A one-dimensional mixture of four Bose gases with contact repulsion

Spinless particles fill an infinite line, with ħ = 1, total density 1 and pair potentials λc δ(x − x′). We bound the ground-state energy per particle, E, at λ = 0.02, 0.1, 1 and 5.

Species | Density | Mass | c with A | c with B | c with C | c with D
A (boson) | 0.1 | 1 | 4 | 2 | 4 | 4
B (boson) | 0.1 | 1 | 2 | 2 | 2 | 2
C (boson) | 0.1 | 1 | 4 | 2 | 4 | 1
D (boson) | 0.7 | 1 | 4 | 2 | 1 | 4

Bounds on E and e(γ) are rounded outwards (lower ones down, upper ones up). Gaps come from the printed numbers.

A Lieb–Liniger gas of density n, inverse mass μ and coupling g has the energy density μn³e(γ)/2, with γ = g/(μn). Here e rises from γ at weak coupling to π²/3, and is enclosed from its integral equation, at the unrounded γ. The lowest state of any symmetry is bosonic, so this is a lower bound for any set of species that share μ and g. Split H into such pieces, where the μ's of those that hold a species add to at most its 1/mass, and the g's of those that hold a pair to at most its λc. The pieces' energies add to a lower bound.

λ | Piece | n | μ | g | γ | e(γ) ≥ | Energy
0.02 | ABCD | 1 | 0.28 | 0.02 | 0.0714 | 0.06365 | 0.008911
0.02 | ABD | 0.9 | 0.26 | 0.02 | 0.0855 | 0.07533 | 0.007139
0.02 | AD | 0.8 | 0.459 | 0.04 | 0.109 | 0.09444 | 0.011097
0.02 | C | 0.1 | 0.72 | 0.06 | 0.833 | 0.5547 | 0.000200
So E ≥ 0.02734. Unused coupling: AC 0.06, BC 0.02.
0.1 | ABCD | 1 | 0.29 | 0.1 | 0.345 | 0.2665 | 0.03864
0.1 | ABD | 0.9 | 0.25 | 0.1 | 0.444 | 0.3313 | 0.03019
0.1 | AD | 0.8 | 0.454 | 0.2 | 0.551 | 0.3966 | 0.04609
0.1 | C | 0.1 | 0.71 | 0.3 | 4.23 | 1.629 | 0.00058
So E ≥ 0.1155. Unused coupling: AC 0.3, BC 0.1.
1 | ABCD | 1 | 0.33 | 1 | 3.03 | 1.359 | 0.2242
1 | ABD | 0.9 | 0.26 | 1 | 4.27 | 1.638 | 0.1552
1 | AD | 0.8 | 0.41 | 2 | 6.10 | 1.931 | 0.2027
1 | C | 0.1 | 0.67 | 3 | 44.8 | 3.015 | 0.0010
So E ≥ 0.583. Unused coupling: AC 3, BC 1.
5 | ABCD | 1 | 0.54 | 5 | 9.26 | 2.255 | 0.6089
5 | ABD | 0.9 | 0.33 | 5 | 16.8 | 2.636 | 0.3171
5 | AD | 0.8 | 0.13 | 10 | 96.2 | 3.157 | 0.1051
5 | C | 0.1 | 0.46 | 15 | 326 | 3.249 | 0.0007
So E ≥ 1.031. Unused coupling: AC 15, BC 5.

From above, a group of species shares one Lieb–Liniger wavefunction, with μ averaged over its particles and g over its pairs. Groups that overlap are independent, and add the mean field λc n n′ for each two of their species. Separate domains divide the line; n is then the density inside one, and its energy is weighted by its share.

λ | Group | Domain (share) | n | μ | g | γ | e(γ) ≤ | Energy
0.02 | A | 1 (0.11) | 10/11 | 1 | 0.08 | 0.0880 | 0.07743 | 0.003200
0.02 | BC | 2 (0.89) | 20/89 | 1 | 0.05 | 0.223 | 0.1812 | 0.000915
0.02 | D | 2 (0.89) | 70/89 | 1 | 0.08 | 0.102 | 0.08863 | 0.019190
Mean field adds 0.004719, so E ≤ 0.02803.
0.1 | AB | 1 (0.18) | 10/9 | 1 | 0.25 | 0.225 | 0.1830 | 0.02259
0.1 | C | 2 (0.82) | 5/41 | 1 | 0.4 | 3.28 | 1.424 | 0.00106
0.1 | D | 2 (0.82) | 35/41 | 1 | 0.4 | 0.469 | 0.3466 | 0.08840
Mean field adds 0.00854, so E ≤ 0.1206.
1 | AB | 1 (0.19) | 20/19 | 1 | 2.5 | 2.38 | 1.174 | 0.1301
1 | C | 2 (0.81) | 10/81 | 1 | 4 | 32.4 | 2.920 | 0.0022
1 | D | 2 (0.81) | 70/81 | 1 | 4 | 4.63 | 1.706 | 0.4459
Mean field adds 0.0864, so E ≤ 0.665.
5 | AB | 1 (0.19) | 20/19 | 1 | 12.5 | 11.9 | 2.4280 | 0.2690
5 | CD | 2 (0.81) | 80/81 | 1 | 535/32 | 16.9 | 2.6394 | 1.0299
So E ≤ 1.299.

Method | λ = 0.02 | λ = 0.1 | λ = 1 | λ = 5
E ≥, pieces of one species (0.03 s per λ) | 0.01762 | 0.0722 | 0.326 | 0.497
E ≥, pieces of up to two species (0.1 s) | 0.02316 | 0.0964 | 0.462 | 0.733
E ≥, pieces of up to three species (0.2 s) | 0.02715 | 0.1146 | 0.572 | 0.962
E ≥, pieces of up to four species (0.2 s) | 0.02734 | 0.1155 | 0.583 | 1.031
E ≤, all independent | 0.02903 | 0.1293 | 0.897 | 3.348
E ≤, one group | 0.02870 | 0.1249 | 0.702 | 1.305
E ≤, all apart | 0.03345 | 0.1435 | 0.761 | 1.340
E ≤, best grouping | 0.02803 | 0.1206 | 0.665 | 1.299
best gap/upper bound | 2.5% | 4.2% | 12% | 21%